The scattering length of the finite-range potential r²(1 − r²)³ in the s wave, bounded by its Born series

In the continuum in three dimensions, H = −∇² + g v(r) (ħ = 1, mass ½), with v(r) = r²(1 − r²)³ for r < 1 and v = 0 beyond. At zero energy and ℓ = 0 the radial function R approaches 1 − a/r. How tightly do N Born terms confine a at g = −37 and g = 1200, and what changes with ℓ = 1?

Bounds are rounded outwards (lower ones down, upper ones up), as is the limit on the eigenvalues x, but coefficients in formulas go to the nearest. Percentages, except shares of μ, come from the printed numbers.

Expand R = Σ(−g)ⁿfₙ from the free solution f₀ = 1. Later orders are bounded and solve −fₙ₊₁″ − 2fₙ₊₁′/r = v fₙ with fₙ₊₁′(1) = −fₙ₊₁(1). Then a = m₀g − m₁g² + m₂g³ − …, with mₙ = fₙ₊₁(1).

v f₀ = r² − 3r⁴ + 3r⁶ − r⁸
f₁ = 1/40 − r⁴/20 + r⁶/14 − r⁸/24 + r¹⁰/110
m₀ = 16/1155 ≈ 0.01385281
v f₁ = r²/40 − 3r⁴/40 + r⁶/40 + 11r⁸/56 − 341r¹⁰/840 + 1227r¹²/3080 − 689r¹⁴/3080 + 91r¹⁶/1320 − r¹⁸/110
f₂ = 25057/46569600 − r⁴/800 + r⁶/560 − r⁸/2880 − r¹⁰/560 + 341r¹²/131040 − 409r¹⁴/215600 + 689r¹⁶/837760 − 91r¹⁸/451440 + r²⁰/46200
m₁ = 20992/72747675 ≈ 0.0002885591
m₂ ≈ 6.094166×10⁻⁶, m₃ ≈ 1.288359×10⁻⁷, m₄ ≈ 2.723932×10⁻⁹, m₅ ≈ 5.759159×10⁻¹¹, m₆ ≈ 1.217649×10⁻¹²

These are moments of a positive measure μ on the eigenvalues x of the Birman–Schwinger kernel K = √v (−∇²)⁻¹ √v, and a = ∫ g dμ/(1 + gx). Here Tr K = 1/40 = 0.025, which exceeds each x, so 0 < x < 1/40. For g > −40, Jensen's inequality for dμ shows that (16g/1155)/(1 + 1312g/62985) is below a for repulsion and above it for attraction. For x dμ it gives a ≤ 16g/1155 − 0.000288559g²/(1 + 0.0211193g). For (1 − 40x)dμ, whose mean is (m₁ − 40m₂)/(m₀ − 40m₁) ≈ 0.0193869, it gives a ≥ 0.0102904g/(1 + 0.0193869g) + 0.00356245g/(1 + g/40). With m₀m₂ − m₁² ≈ 1.1550×10⁻⁹, m₀m₃ − m₁m₂ ≈ 2.6212×10⁻¹¹ and m₁m₃ − m₂² ≈ 3.7887×10⁻¹⁴, the two-point Gauss rule sharpens the first formula to (16g/1155 + 0.0000258172g²)/(1 + 0.0226940g + 0.0000328022g²). Decimals are shown rounded, while these formulas, the Born sums and the bounds use unrounded ones. The tables use such rules for N moments, fixing nodes at the ends of the range as needed (Radau, Lobatto), and gaps are relative to a as found by direct integration.

At g = −37 the sector has no bound state, since 37 < 40:
N | Born sum | lower | upper | gap
1 | −0.5126 | −6.84 | −0.51 | 272%
2 | −0.9076 | −5.78 | −2.235 | 152%
3 | −1.216 | −3.11 | −2.3197 | 34%
4 | −1.458 | −2.388 | −2.325281 | 2.7%
5 | −1.647 | −2.32592 | −2.32532951 | 0.025%
6 | −1.794 | −2.325342 | −2.325330430 | 0.00050%
Direct integration (uncertified) gives −2.325330435, so the four-term sum misses by 37% and the Gauss rule by 0.0021%.

At g = 1200 the series diverges, its radius being below m₀/m₁ ≈ 48.01:
N | Born sum | lower | upper | gap
1 | 16.62 | 0.536 | 16.7 | 2240%
2 | −398.9 | 0.639 | 3.22 | 358%
3 | 10130 | 0.646 | 0.850 | 28%
4 | −257000 | 0.7128 | 0.838 | 17%
5 | 6521000 | 0.7132 | 0.7245 | 1.6%
6 | −1.654×10⁸ | 0.72031 | 0.7243 | 0.55%
7 | 4.198×10⁹ | 0.72033 | 0.720712 | 0.053%
Direct integration (uncertified) gives 0.720636, so the upper bound has 94% of the slack at N = 4. The hard sphere's a ≤ 1 beats the upper bound up to N = 2.

With ℓ = 1, R approaches r − a/r², R/r = Σ(−g)ⁿfₙ, f₀ = 1 and −fₙ₊₁″ − 4fₙ₊₁′/r = v fₙ with fₙ₊₁′(1) = −3fₙ₊₁(1):
v f₀ = r² − 3r⁴ + 3r⁶ − r⁸
f₁ = 1/120 − r⁴/28 + r⁶/18 − 3r⁸/88 + r¹⁰/130
m₀ = 16/9009 ≈ 0.001776002
v f₁ = r²/120 − r⁴/40 − 3r⁶/280 + 389r⁸/2520 − 569r¹⁰/1848 + 37519r¹²/120120 − 9313r¹⁴/51480 + 327r¹⁶/5720 − r¹⁸/130
f₂ = 30421/605404800 − r⁴/3360 + r⁶/2160 + 3r⁸/24640 − 389r¹⁰/327600 + 569r¹²/332640 − 2207r¹⁴/1681680 + 9313r¹⁶/15649920 − 109r¹⁸/720720 + r²⁰/59800
m₁ = 512/59053995 ≈ 8.670032×10⁻⁶
m₂ ≈ 4.600791×10⁻⁸, m₃ ≈ 2.476873×10⁻¹⁰
Now Tr K = 1/120 ≈ 0.0083333 and Tr K² = 47/1513512 ≈ 0.000031054, so 0 < x < 1/179. For g > −179, 0.000343240g/(1 + 0.00193968g) + 0.00143276g/(1 + g/179) ≤ a ≤ 16g/9009 − (512g²/59053995)/(1 + 0.00530654g). At g = −37 that is −0.080508 ≤ a ≤ −0.080481, around the integrated −0.080491892, a gap of 0.034% instead of 34%. The Gauss rule (16g/9009 + 2.46361×10⁻⁶ g²)/(1 + 0.00626894g + 4.69818×10⁻⁶ g²) gives a ≤ −0.080491800. Numerically, the largest x is 1/185.1 instead of 1/47.30, and its share of μ 88% instead of 98%.